Be₂⁷⁺ at a bond length of 6, lowest δg state: finding a lower bound with a short, complete proof

An electron moves around two fixed nuclei on the z axis: A, of charge 4, at z = −3, and B, of charge 4, at z = 3. Its distances are a from A and b from B. E is the lowest level with angular momentum 2 about the z axis. In atomic units, without the constant Coulomb energy between A and B,
  H = −∇²/2 + V, with V = −4/a − 4/b.
A large variational calculation gives a computed E, which guides the searches but is not used in the proofs. The task is to prove a lower bound without a basis set, and to find an upper bound.

Use the prolate spheroidal coordinates λ = (a + b)/6 and μ = (a − b)/6, and let p = λ² − μ², so that λ ≥ 1, −1 ≤ μ ≤ 1 and V = −8λ/(3p). The lowest state is unique and has no nodes beyond those that its symmetry forces, so it is χ times a function of λ and μ that is even in μ, where χ = (x + iy)². As ∇²χ = 0, ∇²(χf) = χΔf, where Δf = ∇²f + 2∇χ·∇f/χ. Then
  |∇λ|² = (λ² − 1)/(9p), |∇μ|² = (1 − μ²)/(9p), ∇λ·∇μ = 0, Δλ = 2λ/(3p), Δμ = −2μ/(3p).

The local energy of φ = χ exp(−S) is
  W = Hφ/φ = V + ΔS/2 − |∇S|²/2.
For any state ψ of this form, integration by parts gives ⟨ψ|H − W|ψ⟩ = ∫|∇ψ − ψ∇φ/φ|²/2 ≥ 0, so E ≥ inf W (Barta's inequality). Here S must be finite inside the region. It may have cusps, but no kink across a surface, which would add a delta function to W. To be checked by hand, the proof must be short, so allow at most 25 terms in the numerator of W minus a constant, as one fraction in λ and μ. Limits are for ε → 0⁺. Proved bounds are rounded outwards, the window comes from the printed bounds, and its percentage is rounded up.

A beam search adds simple terms to S one at a time, within that limit, with constants sized from the variational calculation. At each step it keeps up to three forms of S, judged by their gap to the computed E and the length of the numerator, and in all it tries about 170. The steps below retrace the winning form, and show in hindsight that all but the last fall short of the final bound. Each new term is compared with others that are picked afterwards, from those that do clearly worse, or from the best few of those that are too long for the search.

Start with S = αλ, for which
  W = −α²(λ² − 1)/(18p) + (α − 8)λ/(3p).
A search over simple configurations finds a few that bound inf W from above.
  At λ = 1, μ = 1 − ε (at B), εW tends to C₁ = α/6 − 4/3, which must not be negative.
  At λ = 1/ε + 1, μ = 0 (far away, in the midplane), W tends to W₁ = −α²/18.
So inf W ≤ W₁ + 4C₁ = −α²/18 + 2α/3 − 16/3 = −10/3 − (α − 6)²/18. Whatever the coefficients, that is at most −3.3.

Some candidates for a term βf, with all the coefficients optimized (computed):
  f | terms in the numerator | best β | inf W
  1/λ | 8 | no gain (meaning under about 1% of what is left to gain)
  μ² | 5 | −2.2 | −1.63
  ln(λ² + μ²) | 14 | no gain
  μ⁴ | 7 | −1.7 | −1.79
The winning form has f = μ², for which Δf = 2(1 − 7μ²)/(9p), so that S = αλ + βμ² and
  W = β(1 − μ²)/(9p) − α²(λ² − 1)/(18p) + (α − 8)λ/(3p) − 2βμ²/(3p) − 2β²μ²(1 − μ²)/(9p).
A search over simple configurations finds a few that bound inf W from above.
  At λ = 1.5, μ = 2/3 (2.5 from B), W is W₁ = −α²/26 − 32β²/1053 + 18α/65 − 76β/585 − 144/65.
  At λ = 1, μ = 2/3 (between A and B, 1.0 from B), W is W₂ = −8β²/81 + 3α/5 − 19β/45 − 24/5.
So inf W ≤ 7W₁/8 + W₂/8 = −7α²/208 − 41β²/1053 + 33α/104 − 779β/4680 − 33/13, which is concave. Whatever the coefficients, that is at most −1.612.

Some candidates for a term γf, with all the coefficients optimized (computed):
  f | terms in the numerator | best γ | inf W
  ln(0.5 + μ²) | 11 | −1.2 | −1.579
  λ/(2 + λ) | 17 | −3.1 | −1.617
The winning form has f = ln(0.5 + μ²), for which Δf = (2(1 − 7μ²)/(0.5 + μ²) + 4(μ⁴ − μ²)/(0.5 + μ²)²)/(9p), so that S = αλ + βμ² + γ ln(0.5 + μ²) and
  W = β(1 − μ²)/(9p) − α²(λ² − 1)/(18p) + (α − 8)λ/(3p) − 2βμ²/(3p) + γ(1 − μ²)/(9p(0.5 + μ²)) − 2γμ²/(3p(0.5 + μ²)) − 2γμ²(1 − μ²)/(9p(0.5 + μ²)²) − (1 − μ²)(2βμ + 2γμ/(0.5 + μ²))²/(18p).
A search over simple configurations finds a few that bound inf W from above.
  At λ = 1 + ε, μ = 1 (at B), εW tends to C₁ = α/6 − β/3 − 2γ/9 − 4/3, which must not be negative.
  At λ = 1.25, μ = 1/3 (2.8 from B), W is W₁ = −9α²/418 − 256β²/16929 − 1024βγ/20691 − 1024γ²/25289 + 60α/209 + 32β/1881 − 320γ/25289 − 480/209.
  At λ = 1.5, μ = 0.75 (2.3 from B), W is W₂ = −10α²/243 − 7β²/216 − 28βγ/459 − 224γ²/7803 + 8α/27 − 47β/243 − 14800γ/70227 − 64/27.
So inf W ≤ 2W₁/5 + 3W₂/5 + C₁/30 = −2819α²/84645 − 17263β²/677160 − 99188βγ/1758735 − 10991584γ²/328883445 + 3739α/12540 − 4075β/33858 − 411184523γ/2959951005 − 7478/3135, which is concave. Whatever the coefficients, that is at most −1.5721.

Some candidates for a term δf, with all the coefficients optimized (computed):
  f | terms in the numerator | best δ | inf W
  ln(1 + λ) | 16 | −1.7 | −1.5693
  ln(2 + λ + μ) + ln(2 + λ − μ) | 35 | −1.2 | −1.5722
  μ⁶ | 14 | 0.022 | −1.5780
The winning form has f = ln(1 + λ), for which Δf = (6λ/(1 + λ) − (λ² − 1)/(1 + λ)²)/(9p), so that S = αλ + βμ² + γ ln(0.5 + μ²) + δ ln(1 + λ).
The optimum has α ≈ 5.31, β ≈ −1.06, γ ≈ −1.17 and δ ≈ −1.73. To leave room to round the coefficients, aim for E ≥ −1.57.

Round the coefficients to fractions one at a time, optimizing the rest again. Repeat with larger denominators, and keep the shortest proof found. With S = 5.31λ − 1.07μ² − 1.16 ln(0.5 + μ²) − 1.74 ln(1 + λ),
  p(V + 1.57) = 157λ²/100 − 8λ/3 − 157μ²/100
  pΔS/2 = 177λ/100 − 29λ/(50(1 + λ)) + 29(λ² − 1)/(300(1 + λ)²) − 107(1 − μ²)/900 + 107μ²/150 − 29(1 − μ²)/(225(0.5 + μ²)) + 58μ²/(75(0.5 + μ²)) + 58μ²(1 − μ²)/(225(0.5 + μ²)²)
  p|∇S|²/2 = (5.31 − 1.74/(1 + λ))²(λ² − 1)/18 + (1 − μ²)(−2.14μ − 2.32μ/(0.5 + μ²))²/18
The variables separate, as p(W + 1.57) = F + G with
  F = −269λ/300 + 157λ²/100 − 29λ/(50(1 + λ)) + 29(λ² − 1)/(300(1 + λ)²) − (5.31 − 1.74/(1 + λ))²(λ² − 1)/18
  G = −107(1 − μ²)/900 − 257μ²/300 − 29(1 − μ²)/(225(0.5 + μ²)) + 58μ²/(75(0.5 + μ²)) + 58μ²(1 − μ²)/(225(0.5 + μ²)²) − (1 − μ²)(−2.14μ − 2.32μ/(0.5 + μ²))²/18
Numerically, F is lowest near λ = 1.28, at 0.37758, and G near μ = 0.70, at −0.37738. As p > 0, it is enough to prove F ≥ 0.3775 and G ≥ −0.3775.
Clearing the denominators of F,
  N = 60000(1 + λ)(F − 0.3775) = 14033 − 21555λ + 8009λ² + 213λ³
Put λ = 1 + v, with v ≥ 0. Then
  N = 700 − 4898v + 8648v² + 213v³
Rounding each coefficient down gives N ≥ 10Q, where
  Q = 70 − 490v + 860v² + 21v³
    Its terms come closest to cancelling near v = 0.28, so try simple squares, including some that are small there, and choose among them by linear programming:
    = 35(2 − 7v)²/2 + 5v²/2 + 21v³
Clearing the denominators of G,
  M = 90000(1 + 2μ²)²(0.3775 + G) = 75 + 5658μ² − 842μ⁴ − 67008μ⁶ + 91592μ⁸
Using the symmetry, take 0 ≤ μ ≤ 1. Then
  M = 75 + 5658μ² − 842μ⁴ − 67008μ⁶ + 91592μ⁸
    Its terms come closest to cancelling near μ² = 0.5, so try simple squares, including some that are small there, and choose among them by linear programming:
    = 3μ²(1 − 2μ²)²(1909 + 7540μ²) + 139(1 − 4μ⁴)²(1 − μ²)/2 + 11/2 + μ²/2 + 2μ⁴ + 8μ⁶ + 1112μ¹⁰
In the final forms, every term is a product of squares and of factors that are nonnegative in the allowed ranges, so W ≥ −1.57 everywhere, and E ≥ −1.57.

For an upper bound, try ψ = χP exp(−S), with S = αλ and P a polynomial. With the parameters optimized (computed), a constant polynomial gives −1.48146. Add up to three more terms, one at a time, for as long as each closes at least 5% of the gap to the computed E and leaves the working short.
For the first of them, seven candidates are tried. The best, and a few of those that do clearly worse, would give:
  λ²μ²: −1.55088
  μ⁴: −1.55635
  λ³: −1.48162
Keep μ⁴.
The other six are tried for the next term, and are listed in the same way:
  λ²: −1.55636
  λμ²: −1.56524
  μ²: −1.56553
Keep μ².
The other five are tried for the next term, and are listed in the same way:
  λ³: −1.56556
  λ²μ²: −1.56555
  λμ²: −1.56553
Keep λ³.

Take S = 32λ/7 and P = 66 + 346μ⁴ + 178μ² − λ³. By the variational principle E ≤ ⟨WP² + |∇P|²/2⟩/⟨P²⟩, where ⟨X⟩ is the mean of X with weight |χ|² exp(−2S). Here
  W = V + ΔS/2 − |∇S|²/2 = 8(64 − 63λ − 64λ²)/(441p)
  P² = 4356 + 23496μ² − 132λ³ + 77356μ⁴ − 356λ³μ² + λ⁶ + 123176μ⁶ − 692λ³μ⁴ + 119716μ⁸
  |∇P|²/2 = (16(7921μ² + 53667μ⁴ + 58128μ⁶ − 119716μ⁸) − 9λ⁴ + 9λ⁶)/(18p)
The volume element times |χ|² is proportional to (1 − μ²)²(λ² − 1)²(λ² − μ²), with μ from 0 to 1 and λ from 1 to ∞. Every integrand is then a polynomial times exp(−kλ), and the integrals Aₙ of λⁿ exp(−kλ) obey Aₙ = A₀ + nAₙ₋₁/k.
With the exact means, ⟨P²⟩ ≈ 12823.83 and ⟨WP² + |∇P|²/2⟩ ≈ −20076.34, which proves E ≤ −1.56554.

Together, −1.57 ≤ E ≤ −1.56554, a window of 0.00446. The continuum for this symmetry starts at 0, so the state is bound, and the window is at most 0.29% of its binding energy.